¹¹B in the p3/2–p1/2 shell model with pairing and quadrupole forces

¹¹B is modelled as three protons and four neutrons outside an inert ⁴He core, in the finite basis of the orbits 0p3/2 and 0p1/2 at ε = 0 and 3 MeV. They interact only through isovector pairing of time-reversed states, with G = 1.5 MeV (so that a J = 0 pair in one orbit gains (j + ½)G), and the force −1.5 MeV·(r₁r₂/b²)² P₂(cos θ₁₂) between distinct nucleons, for oscillator orbitals of length b. Bound the ground-state energy E, the lowest of 62 levels.

After allowing for any numerical error, bounds are rounded outwards (lower ones down, upper ones up). Gaps come from the printed numbers.

Diagonal elements of the interaction V, in MeV:
p3/2–p3/2, J = 0…3: −4.88, −0.38, 1.13, −0.38
p3/2–p1/2, J = 1, 2: −1.88, −0.38 (T = 0) and 1.88, 0.38 (T = 1)
p1/2–p1/2, J = 0, 1: −1.50, 0
Between J = 0 pairs in p3/2, p1/2, V ≈ [−4.88, −4.77; −4.77, −1.50].

Average over all determinants of protons (p3/2)³, neutrons (p3/2)⁴. Pair counts times means of the unrounded V, isospin 0 then 1, are 7.5·(−0.375) + 13.5·0.125 for p3/2–p3/2. With Σε = 0, this centroid gives E ≤ −1.12.

H is the sum over 21 pairs of V + (ε₁ + ε₂)/6, whose lowest eigenvalues, with their (J, T), are at least −7.938 (0, 1), −3.430 (1, 0), −0.376 (3, 0) and −0.069 (2, 1). So E ≥ 21·(−7.938) ≥ −166.70. By Sasaki's bound one pair state holds at most (7 − 1)/2 = 3 pairs, so filling the multiplets gives E ≥ 9·(−7.938) + 9·(−3.430) + 3·(−0.376) ≥ −103.44.

Minimizing ⟨H⟩ over two-body density matrices that obey necessary conditions gives a lower bound. Coupled to good angular momentum, the matrix has 15 entries, with ⟨T²⟩ ≥ 3/4. D, Q and G require ⟨O†O⟩ ≥ 0 for O = aa, a†a† and a†a, and T1 and T2 require ⟨O†O + OO†⟩ ≥ 0 for a†a†a† and a†a†a, in blocks labelled by the rank and isospin of O. Where a row's optimum clearly violates a block not yet imposed, one is named.
conditions | blocks, largest size | E ≥ | gap | violated eigenvalue | time
D | 6, 3 | −166.70 | 1988% | G(1, 0): −3.1 | 10 ms
DQ | 12, 3 | −74.52 | 826% | G(1, 0): −1.5 | 20 ms
DG | 14, 4 | −16.98 | 100% | Q(1, 0): −0.047 | 20 ms
DQG | 20, 4 | −16.92 | 99% | T1(1/2, 1/2): −0.11 | 30 ms
+T1 | 27, 5 | −14.18 | 65% | T2(1/2, 1/2): −0.042 | 40 ms
+T2 | 36, 17 | −13.42 | 55% | – | 70 ms
From above, Hartree–Fock (70 ms) gives −3.14 and diagonalization (62 states, 10 ms) gives −9.05. So −13.42 ≤ E ≤ −9.05 MeV, with the lower bound from the +T2 row, whose own certificate isn't printed. Gaps to that upper bound are shares of 7.93 MeV, the trial state's gain below the centroid.

In the trial state, the DQG certificate's squares make up its gap of 7.87 MeV (G 98%, Q 2%). Of its 8 G blocks, these matter most. Listed, from unrounded values, are the lowest eigenvalue at the DQ optimum, the MeV lost if the block is dropped, its squares' value in the trial state, and the main transitions in its leading square.
block | eigenvalue | loss | value | transitions
(1, 0) | −1.50 | 16 | 3.00 | 39% p3/2→p3/2, 28% p1/2→p1/2, 22% p1/2→p3/2
(2, 0) | −1.30 | 2.0 | 0.66 | 64% p1/2→p3/2, 36% p3/2→p1/2
(3, 0) | −1.13 | 0.88 | 1.53 | 100% p3/2→p3/2
(1, 1) | −0.17 | 0.61 | 2.53 | 45% p1/2→p3/2, 33% p3/2→p3/2, 17% p3/2→p1/2

The orbits' occupations (uncertified), and the number of pairs in the fullest J = 0 isotriplet, with I the total spin:
optimum | p3/2 | p1/2 | pairs | ⟨I²⟩
DQ | 5.00 | 2.00 | 10.46 | −38.3
DQG | 5.36 | 1.64 | 3.05 | 0.0
+T1 | 5.80 | 1.20 | 2.99 | 0.7
+T2 | 5.74 | 1.26 | 2.91 | 0.2
Hartree–Fock | 5.91 | 1.09 | 1.84 | 6.9
diagonalization | 5.72 | 1.28 | 2.32 | 3.8
The +T2 optimum is still no state, as an odd number of nucleons has ⟨I²⟩ ≥ 3/4.

With ⟨H⟩ ≤ −9.05 added, the last rung proves that the lowest state has, on average, 4.00 to 6.69 nucleons in p3/2 and 0.31 to 3.00 in p1/2. So p3/2 holds at least 0.31 fewer than the 7 of simple filling.